Proving the ground-state spin of a dimer of face-sharing t₂g ions with 10 electrons as the crystal field varies

The cluster has six orbitals and 10 electrons, with model parameters in eV:
- ions A and B: orbitals a, e and e′ at ε = 0, with a raised by 0.3; U = 4, J = 0.8
Each atom has Σ εᵢnᵢ + U Σ nᵢ↑nᵢ↓, plus Kanamori's (U − 5J/2)nᵢnⱼ − 2J Sᵢ·Sⱼ + J(c†ᵢ↑c†ᵢ↓cⱼ↓cⱼ↑ + h.c.) for each pair of its orbitals. The hopping −t Σσ (c†ᵢσ cⱼσ + h.c.) has t = 1.4 for A(a)–B(a); t = −0.35 for A(e)–B(e) and A(e′)–B(e′).

Let H(λ) be this Hamiltonian with λ eV added to the levels of A(e′) and B(e′). E(S) is the finite model's lowest energy with 10 electrons and total spin S. Which spin is lowest at each point of 0 ≤ λ ≤ 2?

Lower bounds are rounded down (after a tiny safety margin that can shift even round values), intervals where the spin is proved are rounded inwards, and those that contain a crossing outwards. Percentages come from the printed intervals.

Values on a grid prove nothing in between, but each E is a minimum of functions linear in λ, and so is concave. It therefore lies above the chord through any two lower bounds, between their points, and below the straight line ⟨H(λ)⟩ of any one trial state, whose slope is that state's occupation of the raised orbitals. The lower bounds below come from verified Cholesky factorizations (the numbers of multiplets are 21 for S = 0 and 15 for S = 1; 0.1 s in all), and the lines from the lowest state at each point, rounded upwards.

λ | E(0) ≥ | line above E(0) | E(1) ≥ | line above E(1)
0 | 47.1178 | 47.1179 + 3.993λ | 47.7758 | 47.7759 + 4.0001λ
0.7 | 49.9090 | 47.1287 + 3.9721λ | 49.8758 | 47.7759 + 3.0001λ
1 | 51.0355 | 48.3414 + 2.6943λ | 50.7758 | 47.7759 + 3.0001λ
1.3 | 51.6717 | 49.0507 + 2.0163λ | 51.6758 | 47.7759 + 3.0001λ
1.5 | 52.0738 | 49.0636 + 2.0069λ | 52.1999 | 49.2001 + 2.0001λ
2 | 53.0757 | 49.0711 + 2.0024λ | 53.1999 | 49.2001 + 2.0001λ

The lines above E(0) from λ = 1.5 and 2 meet at λ ≈ 1.66667, at a height of 52.4084. The rival chord, under E(1), is at 52.5332 there and clears both ends too, so S = 0 on that whole interval. Between λ = 1.3 and 1, the chord under E(1) minus the line 49.0507 + 2.0163λ above E(0) goes from 0.00391 to −0.2912, which gives S = 0 from 1.3 down to 1.2961. Between λ = 1 and 1.3, the chord under E(0) minus the line 47.7759 + 3.0001λ above E(1) goes from 0.2595 to −0.00433, which gives S = 1 from 1 up to 1.2950. The points were chosen one at a time, each near the middle of a long stretch that was still open. Using every interval's chords and the lines from its two ends, they decide this much:

point added | proved | share of the range left open
0 and 2 | S = 0 on (0, 0.51) and (1.83, 2) | 66%
1 | S = 0 on (0, 0.66) and (1.71, 2); S = 1 on (0.72, 1.27) | 25%
1.5 | S = 0 on (0, 0.66) and (1.36, 2); S = 1 on (0.72, 1.28) | 7.0%
1.3 | S = 0 on (0, 0.662) and (1.297, 2); S = 1 on (0.718, 1.295) | 2.9%
0.7 | S = 0 on (0, 0.6656) and (1.2961, 2); S = 1 on (0.6666, 1.295) | 0.11%

The singlet and the triplet cross somewhere in 0.6656 ≤ λ ≤ 0.6666. At λ = 0.7 their lines' slopes are 3.9721 and 3.0001, so raising λ favours the triplet. The triplet and the singlet cross somewhere in 1.2950 ≤ λ ≤ 1.2961. At λ = 1.3 their lines' slopes are 3.0001 and 2.0163, so raising λ favours the singlet.